Ground-state bootstrap of a loop of three Josephson junctions

Superconducting islands 1 and 2 and the ground, 0, are joined by the junctions 1–0 (area 0.5), 1–2 and 2–0. A junction of the default area, 1, has capacitance C and Josephson energy 0.5, in units of e²/2C. A further capacitance C joins 1–2. H = 4nᵀc⁻¹n + V, where c is the capacitance matrix in units of C, nⱼ = −i ∂/∂φⱼ counts Cooper pairs, with no cut-off, and
  V = −0.25 cos φ₁ − 0.5 cos φ₂ − 0.5 cos(φ₁ − φ₂).
Bound the ground energy E₀ on both sides.

Bounds, including derived ones, are rounded outwards (lower ones down, upper ones up). Gaps and growth factors come from the printed numbers, and keep two significant digits.

Here c = [2.5, −2; −2, 3], so the charging energy is (24n₁² + 32n₁n₂ + 20n₂²)/7. The ground state is invariant under (φ₁, φ₂) → (−φ₁, −φ₂). For an angle θ, write i[H, θ] = 2κm with [θ, m] = i, and V′ = i[m, V]. The stationarity of m sin tθ is the recursion 2κt⟨m cos tθ m⟩ = ⟨V′ sin tθ⟩ − ½κt³⟨cos tθ⟩. For instance, at t = 1:
  θ = φ₁: κ = 24/7, m = (3n₁ + 2n₂)/3, V′ = (3 sin φ₁ + 4 sin φ₂ + 2 sin(φ₁ − φ₂))/12
    ⟨m cos θ m⟩ = (21 − 288⟨cos φ₁⟩ + 14⟨cos φ₂⟩ − 21⟨cos 2φ₁⟩ − 28⟨cos(φ₁ + φ₂)⟩ + 28⟨cos(φ₁ − φ₂)⟩ − 14⟨cos(2φ₁ − φ₂)⟩)/1152
  θ = φ₁ − φ₂: κ = 12/7, m = (2n₁ − n₂)/3, V′ = (sin φ₁ − sin φ₂ + 3 sin(φ₁ − φ₂))/6
    ⟨m cos θ m⟩ = (21 + 7⟨cos φ₁⟩ + 7⟨cos φ₂⟩ − 72⟨cos(φ₁ − φ₂)⟩ − 7⟨cos(2φ₁ − φ₂)⟩ − 7⟨cos(φ₁ − 2φ₂)⟩ − 21⟨cos(2φ₁ − 2φ₂)⟩)/288
  θ = φ₂: κ = 20/7, m = 0.8n₁ + n₂, V′ = 0.2 sin φ₁ + 0.5 sin φ₂ − 0.1 sin(φ₁ − φ₂)
    ⟨m cos θ m⟩ = (35 + 7⟨cos φ₁⟩ − 200⟨cos φ₂⟩ − 14⟨cos(φ₁ + φ₂)⟩ + 14⟨cos(φ₁ − φ₂)⟩ − 35⟨cos 2φ₂⟩ − 7⟨cos(φ₁ − 2φ₂)⟩)/800

For a real periodic F, H is the local energy ε = (H exp F)/exp F plus a positive form in the operators ∂ⱼ − ∂ⱼF. Take
  F = 0.07 cos φ₁ + 0.16 cos φ₂ + 0.25 cos(φ₁ − φ₂)
  ∂₁F = −0.07 sin φ₁ − 0.25 sin(φ₁ − φ₂)
  ∂₂F = −0.16 sin φ₂ + 0.25 sin(φ₁ − φ₂)
  ε = (−3449 − 1150 cos φ₁ − 2200 cos φ₂ + 294 cos 2φ₁ + 896 cos(φ₁ + φ₂) − 3396 cos(φ₁ − φ₂) + 1280 cos 2φ₂ + 700 cos(2φ₁ − φ₂) + 800 cos(φ₁ − 2φ₂) + 1875 cos(2φ₁ − 2φ₂))/35000
A sum of squares proves ε ≥ −0.26, so E₀ ≥ −0.26.

At level L, an operator O combines products of up to L of V's exponentials, and of up to L − 1 with one nⱼ. Every state has ⟨O†O⟩ ≥ 0, and the ground state is stationary and has ⟨O†[H, O]⟩ ≥ 0 too. The least and greatest ⟨H⟩ that they allow bound E₀, by exactly checked semidefinite duals. The gap is from the lower bound to the best trial energy, relative to the energy gained from V, −E₀ ≈ 0.137.

L | operators | lower, from ⟨O†O⟩ alone | lower | upper | gap | seconds
1 | 9 | −0.248 | −0.152 | none | 0.11 | 0.08
2 | 33 | −0.1387 | −0.136529 | 0.655 | 8.1×10⁻⁵ | 0.4
3 | 75 | −0.136551 | −0.136517939 | 0.569 | 7.3×10⁻⁹ | 5

Trial states give E₀ ≤ −0.059 (a product state) and E₀ ≤ −0.136517938 (all |nⱼ| ≤ 15). The bootstrap's upper bound can't pass about 0.42, the ground energy with n shifted by (0.5, 0), whose commutators are the same. With constraints left out at level 2:

restriction | lower | distance from the best trial energy grows by
only multiples of one term's angle | −0.136609 | ×8.2
⟨O†[H, O]⟩ ≥ 0 only at level 1, stationarity kept | −0.1382 | ×150
no product of two exponentials | −0.1401 | ×320
no new operator uses φ₁ | −0.1380 | ×130
no new operator uses φ₁ − φ₂ | −0.1443 | ×700

The constraints bound other means too. The last two columns are uncertified.

mean of | certified at level 2, with ⟨H⟩ ≤ the trial energy | an optimum of ⟨O†O⟩ ≥ 0 at level 1 | product state
cos φ₁ | [0.1273, 0.1284] | 0.25 | 0.099
cos(φ₁ − φ₂) | [0.2956, 0.2976] | 0.44 | 0.019
cos φ₂ | [0.19670, 0.19771] | 0.34 | 0.19
n₁² | [0.04845, 0.04908] | 0.065 | 0.0049
n₁n₂ | [−0.04394, −0.04334] | −0.055 | 0 within 10⁻⁴
n₂² | [0.06081, 0.06148] | 0.082 | 0.018

O = −sin(φ₁ − φ₂) has zero mean, ⟨O[H, O]⟩ ≤ 0.887 and ⟨O²⟩ ≥ 0.482, so E₁ − E₀ ≤ 1.841 (diagonalization gives 1.773). With a flux phase of π/2 on junction 1–2 instead, level 2 and a trial state put E₀ in [−0.12321, −0.12319], higher by at least 0.0133. With a flux phase of π on junction 1–2 instead, level 2 and a trial state put E₀ in [−0.10963, −0.10961], higher by at least 0.0268. Second-order perturbation theory gives −0.1258, which is provably too high.